Casimir bounds for Fe₁₀ as a supertetrahedron

All 10 sites are Fe³⁺ (s = 5/2). H = Σ J Sᵢ·Sⱼ over 24 bonds (model values, cm⁻¹):
J = 40 on 2–5, 2–8, 2–9, 5–8, 5–9, 8–9
J = 30 on 5–6, 6–7, 6–10, 7–9, 7–10, 8–10
J = 20 on 1–5, 1–6, 1–7, 3–6, 3–8, 3–10, 4–7, 4–9, 4–10, 5–7, 6–8, 9–10
Bound E₀, the lowest of its 6.0×10⁷ energies, by splitting H into solvable pieces.

Bounds are rounded outwards (lower ones down, upper ones up). Gaps, the slack and its shares come from the printed numbers.

If H is a sum of pieces, E₀ is at least the sum of their lowest eigenvalues. S(A) sums the spins on the sites A, so S(A)² = Σ s(s+1) + 2Σ Sᵢ·Sⱼ. Two such spins of sizes a and b, coupled to c (written a ⊗ b → c), have S(A)·S(B) = [c(c+1) − a(a+1) − b(b+1)]/2. Images are under the 3 symmetries generated by (1 3 4)(5 8 9)(6 10 7).

Minimizing each bond, E₀ ≥ −12×20×(5/2)×(5/2 + 1) − 6×40×(5/2)×(5/2 + 1) − 6×30×(5/2)×(5/2 + 1) = −5775. That would need S₅·S(1,2,6,7,8,9) = −6×8.75 = −52.5, below its minimum −40.

A star is a site with some of its neighbours. A linear program shares the couplings among stars:
  20 S₅·S(1,2,6,8,9) ≥ −20×(5/2)×(25/2 + 1) = −675; likewise S₈·S(2,3,5,9,10) and S₉·S(2,4,5,7,8)
  10 S₆·S(1,3,5,8,10) ≥ −10×(5/2)×(25/2 + 1) = −337.5; likewise S₇·S(1,4,5,6,9) and S₁₀·S(3,4,7,8,9)
  10 S₆·S(1,3,7,8,10) ≥ −10×(5/2)×(25/2 + 1) = −337.5; likewise S₇·S(1,4,5,6,10) and S₁₀·S(3,4,6,7,9)
  20 S₂·S(5,8,9) ≥ −20×(5/2)×(15/2 + 1) = −425
Pairs in several pieces get their full J: 2×10 = 20 on 1–6, 1–7, 5–7; 2×20 = 40 on 2–5, 5–8; 20 + 10 = 30 on 5–6; 3×10 = 30 on 6–7 (and pairs equivalent by symmetry). So E₀ ≥ −3×675 − 3×337.5 − 3×337.5 − 425 = −4475. No weights do better: ⟨Sᵢ·Sⱼ⟩ = −6.25 on 1–5, 1–6, 3–8, 3–10, 4–7, 4–9, 5–6, 5–7, 6–7, 6–8, 6–10, 7–9, 7–10, 8–10, 9–10; −8.75 on 1–7, 3–6, 4–10; −85/12 on 2–5, 2–8, 2–9, 5–8, 5–9, 8–9 obeys all such inequalities at this energy. But it makes S(2,5,8,9)² = 35 + 2×(−6×85/12) = −50, below its minimum 0.

Adding triangles and tetrahedra:
  10 S(1,5,6,7)² ≥ 0; likewise S(3,6,8,10)² and S(4,7,9,10)²
  20 S(2,5,8,9)² ≥ 0
  5 S(6,7,10)² ≥ 5×(1/2)×(3/2) = 3.75
  10 S₅·S₆ ≥ −10×(5/2)×(5/2 + 1) = −87.5; likewise S₇·S₉ and S₈·S₁₀
Pairs in several pieces get their full J: 20 + 10 = 30 on 5–6, 6–7 (and pairs equivalent by symmetry). Subtract the squares' s(s+1) terms, 215×8.75 = 1881.25. So E₀ ≥ 3.75 − 3×87.5 − 1881.25 = −2140. Bicliques such as S(5,10)·S(6,7,8,9) gain nothing.

S(A)², S(B)² and S(A)·S(B) commute, so mixed pieces are solvable too, bonded or not:
  3.2 S₅·S(2,6,8,9) + 0.7 S(2,6,8,9)² is least at 5/2 ⊗ 5 → 5/2: 3.2×(−15) + 0.7×30 = −27 [3 images]
  5 S₆·S(3,5,7,10) + 0.8 S(3,5,7,10)² is least at 5/2 ⊗ 7 → 9/2: 5×(−20) + 0.8×56 = −55.2 [3 images]
  18.4 S(1,7)·S(5,6) + 7.5 S(1,7)² + 10.9 S(5,6)² is least at 5 ⊗ 5 → 0: 18.4×(−30) + 7.5×30 + 10.9×30 = 0 [3 images]
  10.4 S(2,5)·S(8,9) + 5.3 S(2,5)² + 5.05 S(8,9)² is least at 5 ⊗ 5 → 0: 10.4×(−30) + 5.3×30 + 5.05×30 = −1.5 [3 images]
  −1.4 S₆·S(2,8,9) + 0.65 S(2,8,9)² is least at 5/2 ⊗ 5/2 → 5: −1.4×6.25 + 0.65×8.75 = −3.0625 [3 images]
  −1.6 S₆·S(4,9) + 0.8 S(4,9)² is least at 5/2 ⊗ 2 → 9/2: −1.6×5 + 0.8×6 = −3.2 [3 images]
  −1.6 S₁·S₉ ≥ −1.6×(5/2)×(5/2) = −10; likewise S₃·S₅ and S₄·S₈
Pairs in several pieces get their full J: 18.4 + 1.6 = 20 on 1–5, 1–6; 15 + 5 = 20 on 1–7; 1.6 − 1.6 = 0 on 1–9, 1–10; 10.6 + 2×10.4 + 3.2 + 2×1.4 + 2×1.3 = 40 on 2–5; 1.4 − 1.4 = 0 on 2–6; 21.8 + 5 + 3.2 = 30 on 5–6; 18.4 + 1.6 + 1.4 − 1.4 = 20 on 5–7; 2×10.4 + 10.1 + 2×3.2 + 1.4 + 1.3 = 40 on 5–8; 1.6 + 1.4 − 1.4 − 1.6 = 0 on 5–10; 18.4 + 2×5 + 1.6 = 30 on 6–7 (and pairs equivalent by symmetry). Subtract the squares' s(s+1) terms, 201.15×8.75 = 1760.0625. So E₀ ≥ −3×27 − 3×55.2 − 3×1.5 − 3×3.0625 − 3×3.2 − 3×10 − 1760.0625 = −2059.95.

Any state's mean energy bounds E₀ from above. A collinear state with 3, 4, 5, 7, 8 down frustrates 1–6, 2–9, 3–8, 4–7, 5–7, 5–8, 6–10, 9–10 and gives −4×250 − 5×187.5 − 7×125 + 5×125 + 187.5 + 2×250 = −1500. In a coupled state Sᵢ acts as gᵢS(A) (projection theorem), with g = 1 at first. Joining A to B adds the energy K times the product S(A)·S(B), where K = Σ J gᵢgⱼ over the bonds between them:
  Align S(1,6,9) to 15/2: g = 1/3, inner bonds 20×6.25 = 125.
  Align S(2,10) to 5: g = 1/2.
  Align S(3,5,7) to 15/2: g = 1/3, inner bonds 20×6.25 = 125.
  Align S(4,8) to 5: g = 1/2.
  S(1,6,9) with S(3,5,7), 15/2 ⊗ 15/2 → 0: product (0 − 63.75 − 63.75)/2 = −63.75, K = 3×20×(1/3)×(1/3) + 3×30×(1/3)×(1/3) + 40×(1/3)×(1/3) = 190/9, energy −8075/6.
  S(2,10) with S(4,8), 5 ⊗ 5 → 0: product (0 − 30 − 30)/2 = −30, K = 40×(1/2)×(1/2) + 20×(1/2)×(1/2) + 30×(1/2)×(1/2) = 22.5, energy −675.
So E₀ ≤ 2×125 − 8075/6 − 675 = −10625/6, with S = 0.

method | certified E₀ | relative gap to −1821.3
24 bonds | ≥ −5775.0 | 217%
+ 358 stars | ≥ −4475.0 | 146%
+ 24 triangles and tetrahedra | ≥ −2140.0 | 17%
+ 66 bicliques | ≥ −2140.0 | 17%
21 pieces as above | ≥ −2060.0 | 13%
best mixed pieces found (0.4 s) | ≥ −1959.7 | 7.6%
SDP, ⟨O†O⟩ ≥ 0 for O linear in the spins (15 moments, <0.1 s) | ≥ −2133.2 | 17%
SDP, O quadratic (360 moments, 0.2 s) | ≥ −1856.0 | 1.9%
collinear | ≤ −1500.0 | 18%
coupled | ≤ −1770.8 | 2.8%
matrix-product state (80 multiplets kept, S = 0, 4 s) | ≤ −1821.3 | 0

Uncertified ⟨Sᵢ·Sⱼ⟩, averaged over images, in the matrix-product state (coupled state in brackets): −2.42 (−2.36) on 1–5, 1.91 (2.08) on 1–6, −7.15 (−7.22) on 1–7, −2.68 (−2.50) on 2–5, −6.75 (−7.22) on 5–6, 2.19 (2.08) on 5–7, −2.56 (−2.36) on 5–8, −2.85 (−2.36) on 6–7. The last split's slack, −1821.3 + 2059.95 = 238.65, divides among its pieces by how far their means in that state (from unrounded correlations) exceed their minima:
piece | mean | minimum | share with images
18.4 S(1,7)·S(5,6) + 7.5 S(1,7)² + 10.9 S(5,6)² | 46 | 0 | 58%
10.4 S(2,5)·S(8,9) + 5.3 S(2,5)² + 5.05 S(8,9)² | 18 | −1.5 | 25%
−1.6 S₆·S(4,9) + 0.8 S(4,9)² | 1.9 | −3.2 | 6%
5 S₆·S(3,5,7,10) + 0.8 S(3,5,7,10)² | −50.4 | −55.2 | 6%
3.2 S₅·S(2,6,8,9) + 0.7 S(2,6,8,9)² | −24.4 | −27 | 3%
−1.4 S₆·S(2,8,9) + 0.65 S(2,8,9)² | −2.0 | −3.0625 | 1%
−1.6 S₁·S₉ | −9.4 | −10 | 1%